Classical spins with Dzyaloshinskii–Moriya, pseudo-dipolar and single-ion terms on the kagome lattice, with J₁, D₁, P₂ and A

The infinite kagome lattice consists of the integer points (x, y) with x and y not both even, with metric R² = x² + xy + y². Each site has a classical unit vector S in three dimensions, and each pair of class 1 has the energy J₁ S·S′ + D₁ n·(S×S′) and each pair of class 2 has the energy P₂(n·S)(n·S′). For the separation (x, y) from S to S′, n is the shortest integer vector along (x + y, −x, −y). Each site adds A(S_x + S_y + S_z)².

class | R² | example | pairs per site
1 | 1 | (1,0) to (0,1) | 2
2 | 3 | (−1,0) to (0,1) | 2

Bound the ground-state energy per site, E₀, for (J₁, D₁, P₂, A) = (−1, −2, −1, −1), (3, 1, 2, 1), (−4, 6, −1, 3) and (2, 6, −2, 1).

Decimal bounds are rounded outwards (lower ones down, upper ones up). Gaps come from the printed bounds.

The Luttinger–Tisza method relaxes |S| = 1 on every site to ⟨|S|²⟩ = 1 on average. The energy is then a quadratic form in Fourier modes, so E₀ ≥ min λ(k), where λ is the lowest eigenvalue of Λ = ½ Σ M e^(ik·r), summed over the separations r from one sublattice to another, with M the matrix of a bond S·MS′ (and twice the single-ion matrix at r = 0). Here k·r = ux + vy, and the sublattices are those of (0,1), (1,0) and (1,1). The nonzero upper entries are
Λ(1x,1x) = Λ(1x,1y) = Λ(1x,1z) = Λ(1y,1y) = Λ(1y,1z) = Λ(1z,1z) = Λ(2x,2x) = Λ(2x,2y) = Λ(2x,2z) = Λ(2y,2y) = Λ(2y,2z) = Λ(2z,2z) = Λ(3x,3x) = Λ(3x,3y) = Λ(3x,3z) = Λ(3y,3y) = Λ(3y,3z) = Λ(3z,3z) = A
Λ(1x,2x) = J₁ cos(u−v) + 4P₂ cos(u+v)
Λ(1x,2y) = Λ(1x,2z) = D₁ i sin(u−v) − 2P₂ cos(u+v)
Λ(1x,3x) = Λ(1y,3y) = J₁ cos u + P₂ cos(u−2v)
Λ(1x,3y) = Λ(1y,3x) = P₂ cos(u−2v)
Λ(1x,3z) = Λ(1y,3z) = D₁ i sin u − 2P₂ cos(u−2v)
Λ(1y,2x) = Λ(1z,2x) = −D₁ i sin(u−v) − 2P₂ cos(u+v)
Λ(1y,2y) = Λ(1z,2z) = J₁ cos(u−v) + P₂ cos(u+v)
Λ(1y,2z) = Λ(1z,2y) = P₂ cos(u+v)
Λ(1z,3x) = Λ(1z,3y) = −D₁ i sin u − 2P₂ cos(u−2v)
Λ(1z,3z) = J₁ cos u + 4P₂ cos(u−2v)
Λ(2x,3x) = Λ(2z,3z) = J₁ cos v + P₂ cos(2u−v)
Λ(2x,3y) = Λ(2z,3y) = −D₁ i sin v − 2P₂ cos(2u−v)
Λ(2x,3z) = Λ(2z,3x) = P₂ cos(2u−v)
Λ(2y,3x) = Λ(2y,3z) = D₁ i sin v − 2P₂ cos(2u−v)
Λ(2y,3y) = J₁ cos v + 4P₂ cos(2u−v)

Symmetric points of the zone, with some exact eigenvalues, are:
k₁ = (0°, 0°): −J₁ − 9P₂, 3P₂ − J₁, 3A − J₁ (×2), 2J₁ + 3A, and four more
k₂ = (90°, 0°): J₁ − 6P₂, −J₁, and seven more
k₃ = (−60°, 60°): (J₁ − 18P₂)/2, and eight more

For (−1, −2, −1, −1), the largest singular value of M is 3 in class 1 and 6 in class 2, and the single-ion term is at least −3, so term by term E₀ ≥ −2·3 − 2·6 − 3 = −21.
In floating point, λ = −8.7082, −7, −8.0327 at the symmetric points. The least found is −8.7082, at k₁. A grid of N steps along each reciprocal period misses at most B(2π/N)²/8, where B sums bounds on Λ's second derivatives in those phases. With B = 39/2, the grids N = 8, 64, 8192 (refined only where needed, in interval arithmetic) each have the least λ = −8.7082, and so prove E₀ ≥ −10.3, −8.732, −8.7083, in 0.5 s.
Noncoplanar spins, optimized in the 18-site cell with periods (2,2), (6,−6) (directions not listed), have energies per site, coupling by coupling, of (−1.6372, −0.7633, −5.8390, −0.3082) and E ≤ −8.5477. So −8.7083 ≤ E₀ ≤ −8.5477. Relative to the size of the upper bound, the gaps were 146% (terms) and 1.9% (Luttinger–Tisza).

For (3, 1, 2, 1), the largest singular value of M is √11 in class 1 and 12 in class 2, and the single-ion term is at least 0, so term by term E₀ ≥ −2·√11 − 2·12 ≥ −30.64.
Here λ = −21, −9, −33/2 at the symmetric points. The least found is −21, at k₁. With B = 38, the grids N = 8, 64, 8192 each have the least λ = −21, and so prove E₀ ≥ −24.0, −21.046, −21.0001, in 0.1 s.
Coplanar spins with periods (2,0), (0,2), pointing along [1,−1,0] at (1,0); [−1,0,1] at (0,1); [0,1,−1] at (1,1), have energies (−3, 0, −18, 0) and E = −21. So −21.0001 ≤ E₀ ≤ −21. The gaps were 46% (terms) and 0.00048% (Luttinger–Tisza, all from the grid and rounding).

For (−4, 6, −1, 3), the largest singular value of M is √88 in class 1 and 6 in class 2, and the single-ion term is at least 0, so term by term E₀ ≥ −2·√88 − 2·6 ≥ −30.77.
Here λ = −14.4202, −10.8458, −10.4979 at the symmetric points. The least found is −14.6013, at k = (18.5°, −18.5°). With B = 23, the grids N = 8, 64, 8192 have the least λ = −14.5690, −14.6003, −14.60129, and so prove E₀ ≥ −16.4, −14.629, −14.6013, in 0.8 s. The eigenvector there would need |S|² = (1.1953, 1.1953, 0.6094) on the sublattices.
Noncoplanar spins, optimized in the 24-site cell with periods (2,2), (8,−8) (directions not listed), have energies (−7.52801, −0.93304, −6.07936, 0.26043) and E ≤ −14.2799. So −14.6013 ≤ E₀ ≤ −14.2799. The gaps were 115% (terms) and 2.3% (Luttinger–Tisza).

For (2, 6, −2, 1), the largest singular value of M is √76 in class 1 and 12 in class 2, and the single-ion term is at least 0, so term by term E₀ ≥ −2·√76 − 2·12 ≥ −41.44.
Here λ = −10.4853, −16.6079, −18.5813 at the symmetric points. The least found is −18.5831, at k = (119.4°, 58.9°). With B = 40, the grids N = 8, 64, 8192 have the least λ = −18.3221, −18.5732, −18.5831, and so prove E₀ ≥ −21.5, −18.622, −18.5832, in 0.3 s. The eigenvector there would need |S|² = (0.530, 1.235, 1.235) on the sublattices.
Noncoplanar spins, optimized in the 9-site cell with periods (2,2), (−2,4) (directions not listed), have energies (−0.98009, −5.41735, −11.37005, 0.45955) and E ≤ −17.3079. So −18.5832 ≤ E₀ ≤ −17.3079. The gaps were 139% (terms) and 7.4% (Luttinger–Tisza).